Weighted clusters for the transverse-field Ising ferromagnet on a bond-depleted triangular lattice, J = (−1, −1), h = 3

Spins 1/2 with Pauli matrices X, Y, Z sit on an infinite triangular lattice with 1/2 of its bonds removed. Its 2D cell has four sites (A1, A2, B1, B2), and B2(0,1) is B2 shifted by (0,1) cells. Each cell's six bonds form two symmetry classes:
class 1, J₁ = −1: A1–B1, A1–B2, A2–B1, A2–B2(0,1) (making chains)
class 2, J₂ = −1: A1–A2(−1,0), A1–A2(−1,−1) (making chains)
H = Σ J ZᵢZⱼ − h Σ Xᵢ counts each bond once, with h = 3. Bound the ground-state energy per site, e.

Bounds are rounded outwards (lower ones down, upper ones up), and a tiny safety margin can shift even round values. Gaps and percentages come from the printed numbers.

Let z₁, z₂ be the means of ⟨ZZ⟩ over each class and x(A), x(B) those of ⟨X⟩ over each letter's sites. Then e = −z₁ − 0.5 z₂ − 1.5 x(A) − 1.5 x(B). A site's X term anticommutes with its half of its bonds, of norm 2 at an A site and 1 at a B site. Their squares add, so e ≥ −(1/2)√(3² + 2²) − (1/2)√(3² + 1²) ≥ −3.3840.

Any state bounds e from above. These repeat a unit along the given cell vectors, perhaps with commuting or disjoint gates on top, so that interval arithmetic can evaluate them on the infinite lattice.
optimized unit | repeated by | e ≤
four unentangled spins | (1,0) (0,1) | −3.0072
four spins with 6 commuting gates exp(−iθSᶻSᶻ), one a bond, in local axes | (1,0) (0,1) | −3.1188
one 16-site cluster | (2,0) (0,2) | −3.0955
one 16-site cluster joined by two 4-site and one 3-site gate | (2,1) (0,2) | −3.1254

For Anderson's cluster bound, spread one cell's total couplings, −4 for z₁, −2 for z₂, −6 for x(A) and −6 for x(B), over the matching terms in a cluster, to make an operator W. Averaged over its symmetry copies, ⟨W⟩ = 4e in the ground state, so e ≥ λ/4 for its lowest eigenvalue λ. The weights can be tuned, and other terms added with weights that cancel over equivalent places, since neither changes that average. These are six of 50 clusters tried with tuned weights, each the best trade-off of bound and simplicity in its size range, except IV, picked as a weaker contrast:
I, a class-1 bond with three of its four neighbours: A1, B1, A2(−1,0), A2(−1,−1), A2
II, A1 with its four neighbours and two further sites: A1, B1, B2, A2(−1,0), A2(−1,−1), A2, A2(0,−1)
III, A1 with its four neighbours and four further sites: A1, B1, B2, A2(−1,0), A2(−1,−1), A2, A2(0,−1), A1(0,1), A1(0,−1)
IV, a hexagon with two of its eight neighbours and two further sites: A1, B1, A2, A1(1,0), A2(0,−1), B2, B1(0,−1), B2(0,1), A1(0,1), A1(0,−1)
V, A1 with its four neighbours and six further sites: A1, B1, B2, A2(−1,0), A2(−1,−1), B1(−1,−1), B2(−1,1), A2, A2(0,−1), A1(0,1), A1(0,−1)
VI, B1 with its two neighbours and ten further sites: B1, A1, A2, A1(1,0), A2(−1,0), B2, B2(0,1), A1(1,1), A2(−1,−1), A1(0,1), A2(0,−1), B1(1,0), B1(−1,0)

The table has certified lower bounds on e, with the number of free weights in brackets. The gap is from a row's best bound to the best trial state's energy, relative to that energy's magnitude, 3.1254.
cluster | sites | bonds by class | equal weights | tuned weights | added pair terms | added three-site terms | gap | seconds
I | 5 | 2+2 | −3.2260 | −3.1780 (5) | −3.1780 (9) | −3.1780 (13) | 1.7% | 0.1
II | 7 | 4+2 | −3.2307 | −3.1515 (3) | −3.1500 (8) | −3.1500 (10) | 0.79% | 0.3
III | 9 | 4+4 | −3.2118 | −3.1474 (5) | −3.1407 (21) | −3.1406 (74) | 0.49% | 5
IV | 10 | 8+2 | −3.2316 | −3.1690 (7) | −3.1677 (31) | −3.1677 (149) | 1.4% | 4
V | 11 | 6+4 | −3.2222 | −3.1441 (7) | −3.1382 (34) | not run | 0.41% | 6
VI | 13 | 8+6 | −3.1916 | −3.1428 (10) | −3.1350 (59) | not run | 0.31% | 42
On VI, tuned weights close 74% of the gap from −3.1916 and added pair terms 12%. The 9 sites of III beat the 10 of IV by 0.0271.

Number the sites of II from 1 to 7. Each row's terms share its weight evenly.
for | terms | equal weight | mean in a ground state of that W | tuned weight
z₁ | 1–2, 1–3 | −2 | 0.271 | −2.9
z₁ | 2–6, 3–7 | −2 | 0.253 | −1.1
z₂ | 1–4, 1–5 | −2 | 0.428 | −2
x(A) | 1 | −1.2 | 0.775 | −5.1
x(A) | 4, 5 | −2.4 | 0.900 | −0.8
x(A) | 6, 7 | −2.4 | 0.963 | −0.1
x(B) | 2, 3 | −6 | 0.936 | −6
Equal weights let x(A) be 0.775 on site 1 but 0.963 on the equivalent site 6. Tuning gives these two terms the weights −5.1 and −0.050, and both means become 0.913 in a mixture of the tuned W's lowest states. With these rounded weights, interval Cholesky factorization proves W ≥ −12.6057, so e ≥ −3.1515.

The best lower bound is the table's entry for VI with added pair terms, whose certificate isn't printed. So −3.1350 ≤ e ≤ −3.1254, which is 0.1182 to 0.1278 below the unentangled state's −3.0072. Quantum Monte Carlo on 896 sites at temperature 1/10 gives an uncertified −3.1286 ± 0.0007.
uncertified mean | optimum of cluster VI | best trial state | difference × coefficient in e
z₁ | 0.1929 | 0.1683 | 0.0246
z₂ | 0.2148 | 0.1688 | 0.0230
x(A) | 0.9270 | 0.9440 | −0.0255
x(B) | 0.9627 | 0.9712 | −0.0128
The last column adds up to 0.0093, which differs from cluster VI's gap of 0.0096 owing to rounding.

Retuning cluster V, without added terms, at other values of h gives these bounds, beside its uncertified means:
h | e ≥ | z₁ | z₂ | x(A) | x(B)
0 | −1.5001 | 1.00 | 1.00 | 0.00 | 0.00
1 | −1.6866 | 0.85 | 0.92 | 0.27 | 0.47
2 | −2.2604 | 0.44 | 0.51 | 0.72 | 0.84
4 | −4.1020 | 0.14 | 0.15 | 0.96 | 0.98
5 | −5.0796 | 0.11 | 0.12 | 0.98 | 0.99
7 | −7.0556 | 0.07 | 0.08 | 0.99 | 0.99
Used as a trial state at another h, the original ground state has energy e + (−0.5 x(A) − 0.5 x(B))(h − 3), which can't be below that row's bound. Since e ≤ −3.1254, h = 4 gives 0.5 x(A) + 0.5 x(B) ≤ (−4.1020 + 3.1254)/(−1) ≤ 0.977 and h = 2 gives 0.5 x(A) + 0.5 x(B) ≥ (−2.2604 + 3.1254)/1 ≥ 0.865.